Ground-state conditions on ⟨X⟩ for the transverse-field Ising ferromagnet on the body-centred cubic lattice, h = 5

Spins 1/2 with Pauli matrices X, Y, Z sit on the infinite body-centred cubic lattice. Its 3D cell has one site (A), and A(1,0,0) is A shifted by (1,0,0) cells. Each cell's four bonds are equivalent, with J = −1: A–A(1,0,0), A–A(0,1,0), A–A(0,0,1), A–A(1,1,1).
H = Σ J ZᵢZⱼ − h Σ Xᵢ counts each bond once, with h = 5. Bound x, the mean of ⟨X⟩ over the sites, from both sides, for every periodic state that has the least energy per site, e.

Bounds and ranges are rounded outwards (lower ends down, upper ends up). Widths and percentages come from the printed numbers.

Let z be the mean of ⟨ZZ⟩ over the bonds and x that of ⟨X⟩ over the sites. Then e = −4z − 5x. A ground state is stationary, ⟨[H, O]⟩ = 0 for any local O. It is also stable, ⟨P†[H, P]⟩ ≥ 0, as no local operator P can lower its energy (Bratteli–Kishimoto–Robinson). Both conditions are linear in the state, so they survive averaging over symmetries.

Call A site 0 and its neighbours A(1,0,0), A(−1,0,0), A(0,1,0), A(0,−1,0), A(0,0,1), A(0,0,−1), A(1,1,1), A(−1,−1,−1) sites 1 to 8. Then
  [H, Z₀]/2i = 5Y₀
  [H, Y₀]/2i = −5Z₀ + X₀Z₁ + X₀Z₂ + X₀Z₃ + X₀Z₄ + X₀Z₅ + X₀Z₆ + X₀Z₇ + X₀Z₈
For P = aZ₀ + ibY₀, stability reads a²(5x) + 2ab(5) + b²(5x + 8z) ≥ 0 for all real a and b. So x > 0 and, since |⟨ZZ⟩| ≤ 1, the determinant gives 5x² + 8x ≥ 5. That alone proves x ≥ 0.480.
Stationarity of Y₀Z₁, with equivalent strings merged, is
  x + 5⟨Y₀Y₁⟩ − 5z + ⟨X₀Z₁Z₂⟩ + 3⟨X₀Z₁Z₃⟩ + 3⟨X₀Z₁Z₄⟩ = 0.

Any state bounds e from above. These repeat a unit along the given cell vectors, perhaps with commuting or disjoint gates on top, so that interval arithmetic can evaluate them on the infinite lattice.
optimized unit | repeated by | e ≤
one unentangled spin | (1,0,0) (0,1,0) (0,0,1) | −5.5625 + 10⁻⁶
one spin with 4 commuting gates exp(−iθSᶻSᶻ), one a bond, in local axes | (1,0,0) (0,1,0) (0,0,1) | −5.5844
one 16-site cluster | (3,2,2) (1,0,−2) (0,2,0) | −5.5733
one 15-site cluster joined by three 4-site and one 3-site gate | (3,2,2) (1,2,−1) (1,−1,−1) | −5.5787

The matrix ⟨P†Q⟩ over any list of operators is positive semidefinite in every state. A ground state averaged over symmetries keeps its energy, so entries can be equated under translations and 48 point operations, and many vanish or coincide by spin symmetries and time reversal. Optimizing over the remaining entries, or moments, is a semidefinite program, whose dual certificate is verified in interval arithmetic. The list is centred on A, with 1 included, and reach is the sum of an operator's sites' distances from the centre, in bonds. This positivity uses X, Y, Z to reach 3 (273); H's own bond strings to reach 3 (64); other Pauli strings on bonds to reach 1 (64). Stability uses X, Y, Z to reach 2 (105); bond strings to reach 1 (72). The equations come from those short products O of two listed operators whose commutator needs no new moment. Each row minimizes and maximizes x, and also e where no trial energy is assumed.
row | constraints | moments | equations | x | width, of the possible 2 | e | seconds for x
1 | positivity, and e at most the unentangled state's | 282 | 0 | 0.546 to 0.758 | 11% | ≥ −5.6034 | 2
2 | positivity, and e at most the best trial state's | 282 | 0 | 0.579 to 0.724 | 7.3% | ≥ −5.6034 | 2
3 | positivity and stationarity, with no trial state | 282 | 7 | −0.957 to 0.957 | 96% | −5.6032 to 5.6032 | 2
4 | row 3, and stability for P on one site | 282 | 7 | 0.621 to 0.957 | 17% | −5.6032 to −5.0073 | 2
5 | row 3, and stability for sums of one-site operators | 297 | 13 | 0.628 to 0.943 | 16% | −5.6032 to −5.1621 | 4
6 | row 5, with bond strings in those sums | 654 | 58 | 0.641 to 0.941 | 15% | −5.5963 to −5.2112 | 4
7 | row 6 without stationarity | 654 | 0 | 0.639 to 0.953 | 16% | −5.6005 to −5.2017 | 3
8 | row 6, and e at most the best trial state's | 654 | 58 | 0.641 to 0.668 | 1.4% | ≥ −5.5963 | 4
9 | row 8 with longer lists | 795 | 58 | 0.641 to 0.668 | 1.4% | ≥ −5.5963 | 10

Row 9 takes H's own bond strings to reach 5 (216) for positivity. The trial energy alone (row 2) leaves a window of 0.145, stability and stationarity alone (row 6) leave 0.3, and together (row 8) they leave 0.027. With no wavefunction at all, the conditions prove e ≤ −5.2112, which is weaker than even the unentangled state.

The rows' certificates aren't printed. Row 6 gives the best lower bound on e, and a trial state the best upper one. So −5.5963 ≤ e ≤ −5.5844, which is 0.0219 to 0.0338 below the unentangled state's −5.5625. Quantum Monte Carlo on 1000 sites at temperature 1/10 gives an uncertified −5.5846 ± 0.0014.
The result is 0.641 ≤ x ≤ 0.668, from row 8. The unentangled state has 0.625, which is ruled out, and the best trial state has 0.643. Row 8 also bounds other symmetry-averaged means:
mean | proved range
z | 0.561 to 0.596
ZZ on A–A(1,1,0) (2 steps apart) | 0.549 to 0.586
ZZ on A–A(1,−1,0) (2 steps apart) | 0.544 to 0.585
ZZ on A–A(2,1,0) (3 steps apart) | 0.542 to 0.585
ZZ on A–A(2,−1,0) (3 steps apart) | 0.534 to 0.586
ZZ on A–A(2,2,0) (4 steps apart) | 0.531 to 0.591

At other fields, row 6 needs no trial state to give:
h | x | e | width of e's range, relative to its lower end
2 | 0.251 to 0.789 | −4.2510 to −2.3338 | 45%
3 | 0.378 to 0.855 | −4.5672 to −3.2962 | 28%
4 | 0.508 to 0.907 | −5.0143 to −4.2516 | 15%
6 | 0.775 to 0.962 | −6.3177 to −6.1781 | 2.2%
7 | 0.903 to 0.974 | −7.1793 to −7.1522 | 0.38%
9 | 0.983 to 0.986 | −9.1197 to −9.1170 | 0.030%